Four-photon Rabi model: can a converged truncation be trusted?

A doublet (σz = ±1, σ₊ = σ₋† = |↑⟩⟨↓|) couples to an untruncated oscillator a. In units of a's quantum,
H = a†a + 1.5σz + 0.002(a⁴ + a†⁴)(σ₊ + σ₋).
Among the states that H connects to |2,↓⟩ (two quanta), the lowest level seems to settle when a few are kept. Is that plateau the sector's ground energy?

Bounds are rounded outwards (lower ones down, upper ones up).

a⁴σ₊ annihilates |2,↓⟩, and a†⁴σ₊ and a†⁴σ₋ alternately generate |2,↓⟩, |6,↑⟩, |10,↓⟩, |14,↑⟩, |18,↓⟩, …. In this chain d(n) = ⟨n|H|n⟩ and β(n) = ⟨n−1|H|n⟩², counting sites from 0.
|8j+2,↓⟩: d(2j) = (8j+2) − 1.5 = 8j + 0.5, β(2j) = 0.000004(8j+2)(8j+1)(8j)(8j−1).
|8j+6,↑⟩: d(2j+1) = (8j+6) + 1.5 = 8j + 7.5, β(2j+1) = 0.000004(8j+6)(8j+5)(8j+4)(8j+3).
Thus d = 0.5, 7.5, 8.5, 15.5, 16.5, 23.5, 24.5, 31.5, … and β = 0, 0.00144, 0.02016, 0.096096, 0.29376, 0.70224, 1.4352, 2.63088, ….

Cut after sites 1, 2, 3, 4, 6 and 8, the chain gives the upper bounds 0.49979430, 0.49979422, 0.49979422, 0.49979422, 0.49979422 and 0.49979422.

Further along, a flat wave of alternating sign has about this energy:
n | (d(n) + d(n+1))/2 | β(n+1) | β(n+2) | mean d minus both √β
2 | 12 | 0.096096 | 0.29376 | 11.1
4 | 20 | 0.70224 | 1.4352 | 18.0
10 | 44 | 15.66576 | 22.1088 | 35.3
20 | 84 | 203.86128 | 245.29824 | 54.1
40 | 164 | 2928.75792 | 3224.19552 | 53.1
100 | 404 | 107084.70864 | 111383.72256 | −257
200 | 804 | 1675569.73584 | 1709143.10496 | −1798
400 | 1604 | 26510532.75024 | 26775884.90976 | −8719

Far out, d grows as 8j and √β as 0.128j². Put the amplitudes 1, −1, … on the 2 sites from n = 2j, which have one link between them. The energy is (Σd − 2Σ√β)/2:
j | Σd | Σ√β ≥ | energy ≤
10 | 168 | 14.27 | 69.8
50 | 808 | 327.23 | 76.8
100 | 1608 | 1294.43 | −490.4
200 | 3208 | 5148.83 | −3544.8
1000 | 16008 | 128144.03 | −120140.0
Its leading term is (0 − 2·0.128/2)j² ≈ −0.128j², which tends to −∞. So H has no lower bound in this sector, and 0.49979422 is not a ground-state energy.

Longer cuts give 0.49979422 after site 42, −7.14 after site 70 and −604 after site 140.